Bounds from concavity in the t–J model on the dimerized zigzag ladder at n = 1/2

Spin-½ electrons move on an infinite one-dimensional lattice with sites A and B in each cell, and the operators c are projected so that no site is doubly occupied. Each cell's bonds, with the far end's cell offset in brackets, are of three types:
  α (strong): A–B, with t = −1, J = 1.5
  β (weak): B–A(1), with t = −0.3, J = 0.14
  γ (second neighbours): A–A(1), B–B(1), with t = −0.5, J = 0.38
Each site has four bonds.

  H = Σ_bonds [−t T_ij + J(S_i·S_j − (1/4) n_i n_j)],

with T_ij = Σ_σ (c†_iσ c_jσ + h.c.), n_i = n_i↑ + n_i↓ and S_i the spin at i. There are n = 1/2 electrons per site, or 1 per cell, and e is the ground-state energy per site. Let x = −0.5 be the hopping on the γ bonds. What do energy bounds at other values of x prove about w = ⟨∂H/∂x⟩ per site, in any ground state at x = −0.5?

Bounds on e and w are rounded outwards (lower ones down, upper ones up). Gaps come from the printed numbers.

Here w = −⟨T_ij on γ bonds⟩, averaged over equivalent terms. The ground state at x = −0.5 is a trial state at any other x, so e(x) ≤ e(−0.5) + (x + 0.5)w. A lower bound at a larger x therefore limits w from below, and one at a smaller x from above.

Lower bounds come from Anderson's argument. In a symmetry-averaged state equivalent terms have equal means, so one cell of H − μ Σ n_i has the same mean as any cluster operator h with the same total coefficient for each type of term. That mean is at least the lowest level of h over all particle numbers. All sites are equivalent. The coefficients are optimized on the sites A0 B0 A1 B1 A2, and then on A0 B0 A1 B1 A2 B2 A3 B3 A4 B4, there with T_ij and S_i·S_j allowed on further pairs, in 7 s a point. Sites are named by position, so B1 is site B of cell 1. Upper bounds are from matrix-product states of bond dimension up to 56. The gap between the two is given relative to the energy that the upper bound gains over uncorrelated sites, filled at random.

At x = −0.5, with sites numbered from 1 as listed, the coefficients on five sites, at μ = −0.77, round to
  h = 0.02 T_12 + 0.98 T_34 − 0.02 T_23 + 0.32 T_45 + 0.26 T_13 + 0.1 T_24 + 0.64 T_35 + 0.04 S_1·S_2 + 1.46 S_3·S_4 + 0.28 S_2·S_3 − 0.14 S_4·S_5 − 0.06 S_1·S_3 + 0.04 S_2·S_4 + 0.78 S_3·S_5 + 0.08 n_1 n_2 − 0.455 n_3 n_4 + 0.015 n_2 n_3 − 0.05 n_4 n_5 + 0.18 n_1 n_3 − 0.15 n_2 n_4 − 0.22 n_3 n_5 − 0.27 n_1 + 0.87 n_3 + 0.68 n_4 + 0.26 n_5.
With 0, 1, 2, … electrons the lowest levels are about 0.00, −0.49, −0.685, −0.688, −0.685, −0.34. The proved minimum gives e ≥ [−0.6878 − 0.77]/2 = −0.7289. A separate certificate, not shown, has less rounded coefficients, and its own minimum over all particle numbers gives −0.7278.

At x = −1, the coefficients on five sites, at μ = −0.66, round to
  h = T_34 − 0.1 T_23 + 0.4 T_45 + 0.67 T_13 + 0.04 T_24 + 1.29 T_35 + 0.1 S_1·S_2 + 1.4 S_3·S_4 + 0.26 S_2·S_3 − 0.12 S_4·S_5 − 0.33 S_1·S_3 + 0.1 S_2·S_4 + 0.99 S_3·S_5 + 0.115 n_1 n_2 − 0.49 n_3 n_4 + 0.115 n_2 n_3 − 0.15 n_4 n_5 + 0.45 n_1 n_3 − 0.04 n_2 n_4 − 0.6 n_3 n_5 − 0.53 n_1 − 0.13 n_2 + 0.8 n_3 + 0.62 n_4 + 0.56 n_5.
The levels are about 0.00, −1.17, −1.432, −1.432, −1.433, −0.65. The proved minimum gives e ≥ [−1.4326 − 0.66]/2 = −1.0463. A separate certificate with less rounded coefficients gives −1.0458.

The table's other lower bounds, including all those on 10 sites, come from separate certificates that are not shown. Unless stated otherwise, what follows uses the better lower bound in each row.
x | lower bound, 5 sites | lower bound, 10 sites | upper bound | uncorrelated sites | gap
−2 | −1.7223 | −1.5752 | – | – | –
−1.5 | −1.3813 | −1.2618 | – | – | –
−1 | −1.0458 | −0.9595 | −0.9346 | −0.0750 | 2.9%
−0.75 | −0.8825 | −0.8160 | – | – | –
−0.5 | −0.7278 | −0.6835 | −0.6737 | −0.0750 | 1.6%
−0.375 | −0.6589 | −0.6281 | – | – | –
−0.25 | −0.6093 | −0.5929 | −0.5899 | −0.0750 | 0.58%
−0.125 | −0.5988 | −0.5871 | – | – | –
0 | −0.6257 | −0.6072 | – | – | –

The chords from x = −0.5 are:
  to −2: w ≤ (−0.6737 + 1.5752)/1.5 ≤ 0.601
  to −1.5: w ≤ (−0.6737 + 1.2618) ≤ 0.589
  to −1: w ≤ (−0.6737 + 0.9595)/0.5 ≤ 0.572
  to −0.75: w ≤ (−0.6737 + 0.8160)/0.25 ≤ 0.570
  to −0.375: w ≥ (−0.6281 + 0.6737)/0.125 ≥ 0.364
  to −0.25: w ≥ (−0.5929 + 0.6737)/0.25 ≥ 0.323
  to −0.125: w ≥ (−0.5871 + 0.6737)/0.375 ≥ 0.230
  to 0: w ≥ (−0.6072 + 0.6737)/0.5 ≥ 0.133
So 0.364 ≤ w ≤ 0.570, from x = −0.375 and −0.75. The trial state has 0.456 (uncertified). With five sites the range is 0.257 to 0.700.

At x = −1 the best chords go to −0.5 and −2: w ≥ (−0.6835 + 0.9346)/0.5 ≥ 0.502 and w ≤ (−0.9346 + 1.5752) ≤ 0.641, against 0.557 in the trial state.
At x = −0.25 the best chords go to −0.125 and −0.375: w ≥ (−0.5871 + 0.5899)/0.125 ≥ 0.022 and w ≤ (−0.5899 + 0.6281)/0.125 ≤ 0.306, against 0.157 in the trial state.
Thus w falls by at least 0.196 from x = −1 to −0.25. Concavity also fills in the table: e(−0.4375) is at least the average of −0.6835 and −0.6281, so at least −0.6558, and at most −0.6737 + 0.0625 × (0.570) ≤ −0.6380.